A biaxial molecular magnet of spin 17/2 in a tilted field: bounds from sums of squares

A giant spin has the anisotropy D S_z² + E′(S_x² − S_y²), with D = −1 and E′ = 0.2, so that z is its easy axis and x its hard one. The Zeeman field is (15, 0, 1.5). On the 18 states of S = 17/2, with [S_x, S_y] = iS_z,
H = 0.2 S_x² − 0.2 S_y² − S_z² − 15 S_x − 1.5 S_z.
Bound the lowest eigenvalue E.

Bounds are rounded outwards (lower ones down, upper ones up). Gaps and percentages come from the printed numbers, unless stated otherwise.

A coherent state along the unit vector n has ⟨S_x²⟩ = 68 n_x² + 4.25, so ⟨H⟩ = 13.6 n_x² − 13.6 n_y² − 68 n_z² − 127.5 n_x − 12.75 n_z − 4.25. At n = (0.704, 0, √0.504384), E ≤ −130.6227. At the unrounded minimum the curvatures of ⟨H⟩/S are 11.800 and 14.912, so harmonic fluctuations would lower its −130.62279 by (√14.912 − √11.800)²/4, to −130.66826 (uncertified). With m the projection on the unrounded best n, the states m = 15/2 and 13/2 lie 13.4 and 26.5 above m = 17/2, and |⟨17/2|H|13/2⟩| ≈ 1.13. Mixing m ≥ 13/2 gives E ≤ −130.67284, m ≥ 9/2 gives E ≤ −130.67812 and m ≥ 1/2 gives E ≤ −130.67867.

Berezin–Lieb. H is an integral over coherent-state projectors, which resolve the identity, of a function found by S_x → 9.5 n_x and S_x² → 9.5·10 n_x² − 4.75. So E is at least that function's minimum on the sphere. The function is 19 n_x² − 19 n_y² − 95 n_z² − 142.5 n_x − 14.25 n_z + 4.75. Adding 103.74 (n² − 1) and completing squares, E ≥ 4.75 − 103.74 − 71.25²/122.74 − 7.125²/8.74 ≥ −146.1588.

Real squares. Adding 1.108 times the Casimir S_x² + S_y² + S_z² = 80.75 gives H + 89.471 = 1.308 S_x² + 0.908 S_y² + 0.108 S_z² − 15 S_x − 1.5 S_z. Completing each square, E ≥ −89.471 − 7.5²/1.308 − 0.75²/0.108 ≥ −137.6840. Equality would need the sharp values S_x ≈ 5.73, S_y = 0 and S_z ≈ 6.94, against ΔS_x ΔS_y ≥ |⟨S_z⟩|/2 ≈ 3.47.

Complex squares are positive too, and bring in the commutators:
A = 1.24134 S_x + 1.00511 iS_y − 7.48314, A†A = 1.5409249956 S_x² + 1.0102461121 S_y² − 18.5782420152 S_x − 1.2476832474 S_z + 55.9973842596,
B = 0.04134 S_z − 0.03372 iS_y − 0.247445, B†B = 0.0011370384 S_y² + 0.0017089956 S_z² − 0.0013939848 S_x − 0.0204587526 S_z + 0.061229028025.
With 1.04134 times the Casimir,
H + 84.088205 = 1.24134 S_x² + 0.84134 S_y² + 0.04134 S_z² − 15 S_x − 1.5 S_z = A†A/1.24134 + B†B/0.04134 + r S_y² − 7.48314²/1.24134 − 0.247445²/0.04134,
where r = 0.84134 − 1.00511²/1.24134 − 0.03372²/0.04134 ≈ 3.0×10⁻⁷ > 0. So E ≥ −84.088205 − 7.48314²/1.24134 − 0.247445²/0.04134 ≥ −130.6798.

Diagonalization gives E ≤ −130.678684, which is about 0.0559 below the best coherent state's −130.62279. Gaps are shares of that 0.0559. The ground state's unrounded moments give ⟨A†A/1.24134⟩ ≈ 0.00014, ⟨B†B/0.04134⟩ ≈ 0.00092 and ⟨r S_y²⟩ ≈ 1.1×10⁻⁶. The harmonic estimate is too high by 19%. The best sums of squares of polynomials of degree d in the spin give these bounds, beside the (uncertified) moments of their dual solutions. Each row has its own certificate, which isn't printed, so d = 1 can beat the rounded squares above.
d | operators | E ≥ | gap | ⟨S_x²⟩ | ⟨S_y²⟩ | ⟨S_z²⟩ | ⟨S_x⟩ | ⟨S_z⟩ | time
1 | 4 | −130.679745 | 1.9% | 38.76 | 3.70 | 38.29 | 6.03 | 5.99 | 20 ms
2 | 9 | −130.678697 | 0.023% | 38.74 | 3.71 | 38.30 | 6.03 | 5.99 | 60 ms
3 | 16 | −130.678685 | 0.0018% | 38.74 | 3.71 | 38.30 | 6.03 | 5.99 | 0.2 s
exact | – | −130.678685 | – | 38.74 | 3.71 | 38.30 | 6.03 | 5.99 | –

For other spins, with the linear terms multiplied by S/8.5, the energy, that scale and each method's gap are below. The row S = 17/2 uses the figures above, and the others unrounded ones.
S | E ≤ | scale | Berezin–Lieb | real squares | d = 1 | d = 2
2 | −7.8584 | 0.0859 | 5041% | 1678% | 749% | ≤0.01%
4 | −29.6603 | 0.0660 | 11813% | 4801% | 980% | 0.11%
17/2 | −130.6786 | 0.0559 | 27693% | 12532% | 1.9% | 0.023%
17 | −517.6383 | 0.0733 | 40834% | 19396% | 1.2% | ≤0.01%
34 | −2060.8948 | 0.118 | 49831% | 24260% | 0.66% | ≤0.01%